Frustrating spins 1/2 on a 12-site fragment of the triangular lattice

All 12 sites have spin s = 1/2. H = Σ J Sᵢ·Sⱼ over 21 bonds:
J = 1 on 1–3, 2–5, 3–5, 4–5, 4–8, 5–6, 5–9, 7–8, 8–9, 8–10, 8–11, 10–12
J = x on 2–3, 2–4, 3–6, 4–7, 5–8, 6–9, 7–10, 9–11, 10–11
As x rises from 0, bound the first point x* at which the ground state's total spin changes.

Bounds are rounded outwards (lower ones down, upper ones up), and the intercepts and slopes of the states' lines are rounded up. Percentages come from the printed bounds.

Write H = A + xB. For x ≤ 0, Lieb–Mattis applies to the sublattices {1,5,8,12} and {2,3,4,6,7,9,10,11}, of spins 4×1/2 = 2 and 8×1/2 = 4, so S = 2. Let E be the lowest energy with S = 2, and F that of the other 6 sectors. Certified diagonalization (<0.1 s) gives, at x = 0:
S | multiplets | energy ≥ | slope ⟨B⟩ ≤
0 | 132 | −4.057 | 0.222
1 | 297 | −4.381 | 0.975
2 | 275 | −4.641 | 1.617
3 | 154 | −3.851 | 1.876
4 | 54 | −3.022 | 2.106
5 | 11 | −0.244 | 2.196
The one sector left out has energy ≥ 2.999.

Split B into solvable pieces, with S(…) summing spins:
  S₂·S(3,4) ≥ −(1/2)×(1 + 1) = −1; likewise S₆·S(3,9), S₇·S(4,10) and S₁₁·S(9,10)
  S₅·S₈ ≥ −(1/2)×(1/2 + 1) = −0.75
So B ≥ −4×1 − 0.75 = −4.75. By Weyl, F ≥ −4.381 − 4.75x while E's state at x = 0 gives E ≤ −4.64 + 1.617x, so x* ≥ 0.259/6.367 ≥ 0.0406.

E and F are concave, so they lie above their chords and below their states' lines ⟨A⟩ + x⟨B⟩. The spin holds while one of E's lines is under F's chords, and has changed once one of F's lines is under E's chords. A coarse scan first finds the spin changed at x = 0.5, so start there.
x = 0.5: E ≥ −4.078 with line −4.239 + 0.325x, and F ≥ −4.219 (S = 0) with line −3.768 − 0.901x.
  −4.64 + 1.617x minus F's chord is −0.259 at 0 and 0.3875 at 0.5, so x* ≥ 0.5×0.259/0.6465 ≥ 0.20.
  −3.768 − 0.901x minus E's chord is 0.873 at 0 and −0.1405 at 0.5, so x* ≤ 0.5×0.873/1.0135 ≤ 0.44.
x = 0.3: E ≥ −4.225 with line −4.546 + 1.075x, and F ≥ −4.164 (S = 1) with line −4.288 + 0.419x.
  [0, 0.3] is safe: at worst, at 0.3, −4.223 < −4.164.
  −4.546 + 1.075x minus F's chord is −0.0595 at 0.3 and 0.2105 at 0.5, so x* ≥ 0.3 + 0.2×0.0595/0.27 ≥ 0.344.
  −3.768 − 0.901x minus E's chord is 0.1867 at 0.3 and −0.1405 at 0.5, so x* ≤ 0.3 + 0.2×0.1867/0.3272 ≤ 0.415.
x = 0.4: E ≥ −4.132 with line −4.432 + 0.752x, and F ≥ −4.141 (S = 0) with line −3.876 − 0.661x.
  −4.432 + 0.752x minus F's chord is −0.0424 at 0.3 and 0.0098 at 0.4, so x* ≥ 0.3 + 0.1×0.0424/0.0522 ≥ 0.381.
  −3.876 − 0.661x minus E's chord is 0.1507 at 0.3 and −0.0084 at 0.4, so x* ≤ 0.3 + 0.1×0.1507/0.1591 ≤ 0.395.
x = 0.39: E ≥ −4.1397 with line −4.4471 + 0.7884x, and F ≥ −4.1371 (S = 1) with line −4.195 + 0.1488x.
  [0.3, 0.39] is safe: at worst, at 0.39, −4.139 < −4.138.
  −4.4471 + 0.7884x minus F's chord is −0.002524 at 0.39 and 0.00926 at 0.4, so x* ≥ 0.39 + 0.01×0.002524/0.011784 ≥ 0.3921.
  −3.876 − 0.661x minus E's chord is 0.00591 at 0.39 and −0.0084 at 0.4, so x* ≤ 0.39 + 0.01×0.00591/0.01431 ≤ 0.3942.
x = 0.395: E ≥ −4.1358 with line −4.4399 + 0.7701x, and F ≥ −4.1375 (S = 0) with line −3.8809 − 0.6493x.
  −4.4471 + 0.7884x minus F's chord is −0.002524 at 0.39 and 0.001818 at 0.395, so x* ≥ 0.39 + 0.005×0.002524/0.004342 ≥ 0.3929.
  −3.8809 − 0.6493x minus E's chord is 0.005573 at 0.39 and −0.0015735 at 0.395, so x* ≤ 0.39 + 0.005×0.005573/0.0071465 ≤ 0.3939.

So 0.3929 ≤ x* ≤ 0.3939. The width is 0.25% of the lower end, and Weyl's bound reached 10% of that end. To first order in x, S = 1 would cross at (−4.381 + 4.641)/(1.617 − 0.975) ≈ 0.405. Classical spins start to cant near 0.268. Further diagonalization finds a ground state with S = 0 at x = 0.395 and 0.5; S = 1 at x = 1, 1.5, 2, 3, 5 and 10.